Gap of a valence-bond solid of spins 3/2, 1 and 2

An infinite chain repeats the sites A, B, C, D, E, F, of spins 3/2, 1, 1, 1, 3/2, 2. H = Σhᵢ has P(5/2) on AB, P(2) on BC, P(2) on CD, P(5/2) on DE, P(5/2) + 3P(7/2) on EF and P(5/2) + 3P(7/2) on FA, where P(J) projects two neighbours on total spin J. Bound the bulk gap Δ.

All bounds are rounded outwards (lower ones down, upper ones up). The percentage width comes from the printed bounds, as does the percentage after “at least”, which is rounded down.

The ground state Ω has n = 1, 1, 1, 1, 2, 2 spin-½ singlets on AB, BC, CD, DE, EF, FA, which caps J at 3/2, 1, 1, 3/2, 3/2, 3/2, and is unique by the AKLT argument. With x = Sᵢ·Sᵢ₊₁:
AB, DE: J = 1/2, 3/2, 5/2 has x = −5/2, −1, 3/2, so h = (2x + 5)(x + 1)/20
BC, CD: J = 0, 1, 2 has x = −2, −1, 1, so h = (x + 2)(x + 1)/6
EF, FA: J = 1/2, 3/2, 5/2, 7/2 has x = −9/2, −3, −1/2, 3, so h = −(2x + 9)(x + 3)(x − 10)/210

Upper bounds. The single mode ΣuᵢSᵢᶻΩ is orthogonal to Ω. Sᵢᶻ raises a bond's total spin J by at most 1, so the bond costs K|uᵢ − uᵢ₊₁|², with K the product of the top J's probability, the mean squared matrix element and the first penalty. Correlations are ⟨SᵢᶻSⱼᶻ⟩ = (Sᵢ+1)(Sⱼ+1)/3 times −n/(n+2) for each bond between.
bond | J: probability | squared element | K | −n/(n+2)
AB | 1/2: 4/9, 3/2: 5/9 | 3/2 → 5/2: 3/10 | 1/6 | −1/3
BC | 0: 1/3, 1: 2/3 | 1 → 2: 5/18 | 5/27 | −1/3
CD | 0: 1/3, 1: 2/3 | 1 → 2: 5/18 | 5/27 | −1/3
DE | 1/2: 4/9, 3/2: 5/9 | 3/2 → 5/2: 3/10 | 1/6 | −1/3
EF | 1/2: 1/2, 3/2: 1/2 | 3/2 → 5/2: 7/10 | 7/20 | −1/2
FA | 1/2: 1/2, 3/2: 1/2 | 3/2 → 5/2: 7/10 | 7/20 | −1/2
For uᵢ = (−1)ⁱ a cell has energy 758/135 and squared norm 6752/323, so Δ ≤ 0.269. Multiplying uᵢ by 2, 2, 1, 2, 2, 2 on A, B, C, D, E, F changes these to 298/15 and 1278/17, so Δ ≤ 0.265. Optimizing a plane wave that alters Ω's matrix-product tensors on 1, 2, 3, 4 sites (19, 63, 196, 612 parameters, 1 s) gives Δ ≤ 0.264, 0.2355, 0.23440, 0.23429 at a phase per cell of 0. On 3 sites, waves with Sᶻ = 0, 1, 2 give 0.23440, 0.23440, 0.603.

On three sites the penalized spins of the two bonds overlap by 6j symbols. The lowest sectors of h₁ + h₂ with several states in which both bonds can be penalized:
sites | total spin | bond spins | overlaps | least nonzero level
ABC | 3/2 | 5/2 × 2 | [[√5/10]] | 20E² − 40E + 19 = 0, E = (10 − √5)/10
ABC | 5/2 | 5/2 × 2 | [[√30/10]] | 10E² − 20E + 7 = 0, E = (10 − √30)/10
BCD | 1 | 2 × 2 | [[1/6]] | 5/6
BCD | 2 | 2 × 2 | [[1/2]] | 1/2
DEF | 3/2 | 5/2 × 5/2 | [[3/10]] | 7/10
DEF | 5/2 | 5/2 × 5/2,7/2 | [[6√14/35,1/√35]] | 175E³ − 875E² + 1138E − 294 = 0, E = 0.3422
DEF | 7/2 | 5/2 × 5/2,7/2 | [[3√105/35,2√70/35]] | 35E² − 175E + 194 = 0, E = 1.659
EFA | 1 | 5/2 × 5/2 | [[3/10]] | 7/10
EFA | 2 | 5/2,7/2 × 5/2,7/2 | [[47/70,4√3/35], [4√3/35,1/35]] | (350E² − 1135E + 294)(350E² − 1665E + 1764) = 0, E = 0.2839
EFA | 3 | 5/2,7/2 × 5/2,7/2 | [[23/35,6√10/35], [6√10/35,1/7]] | (35E − 102)(35E² − 178E + 168) = 0, E = (89 − √2041)/35
CDE has the same least levels as ABC.
FAB has the same least levels as DEF.
Over all sectors, listed or not, the nonzero levels are at least 0.4522 on ABC and CDE; 1/2 on BCD; 0.3422 on DEF and FAB; 0.2838 on EFA. As H² ≥ Σ(hᵢ + hᵢ₊₁)² − Σhᵢ², and h² is at most its largest weight times h, H² ≥ γH holds with γ, set by EF, equal to 0.3422 + 0.2838 − 3, which is not positive.

Lower bounds. Let εₘ be the least nonzero level of m consecutive terms with open ends. Terms more than 1 apart commute, so their products are ≥ 0, and ‖h‖ ≤ 3. Squaring the block and adding its translates, as Knabe did, then gives Δ ≥ (mεₘ − 3)/(m − 1), which no length below makes positive. More flexibly, a semidefinite program makes Σᵢⱼhᵢhⱼ/(m − |i − j|) − γΣhᵢ/m + Y⊗1 − 1⊗Y ≥ 0 on the block, where Y acts on the excited states of m − 1 terms, within each total spin. Over all translates Y cancels and only distant products are missing, so H² ≥ γH and Δ ≥ γ.
m | largest matrix | εₘ ≥ | its total spin and sites | unknowns in Y | γ | seconds
2 | 4 | 0.2838 | 2, EFA | 8 | fails (≈ −0.25) | 0.04
3 | 10 | 0.2685 | 2, DEFA | 74 | 0.176 | 0.2
4 | 27 | 0.2425 | 2, DEFAB | 640 | 0.2301 | 0.5
5 | 73 | 0.2466 | 1, CDEFAB | 5657 | 0.23364 | 30
6 | 284 | 0.2439 | 2, BCDEFAB | – | not run | 0.8

What mattered at m = 4. Each version of that inequality is limited by a worst block state (uncertified), whose products at distance 0, 1, … add up to about the best γ, in units of its energy. With Y = 0 it has 14, 36, 36, 14% of its energy on successive terms, whereas Y forces equal shares, on average over where the block starts.
version | % of its energy in the leading parts of h | products by distance | γ
Y = 0 | EF(5/2): 36, FA(5/2): 36, AB(5/2): 14, DE(5/2): 14, the rest: <1 | 1.0144, −1.1043, 0.1283, 0.0011 | 0.0394
no products beyond distance 1 | EF(5/2): 29, FA(5/2): 29, AB(5/2): 15, DE(5/2): 15, the rest: 12 | 1.0234, −1.0078 | 0.0156
full | EF(5/2): 30, FA(5/2): 30, AB(5/2): 14, DE(5/2): 14, the rest: 12 | 1.011, −0.879, 0.096, 0.002 | 0.2301

So 0.23364 ≤ Δ ≤ 0.23429, a width of 0.28% of the upper bound. The bound from the best explicit u above is too high by at least 13%.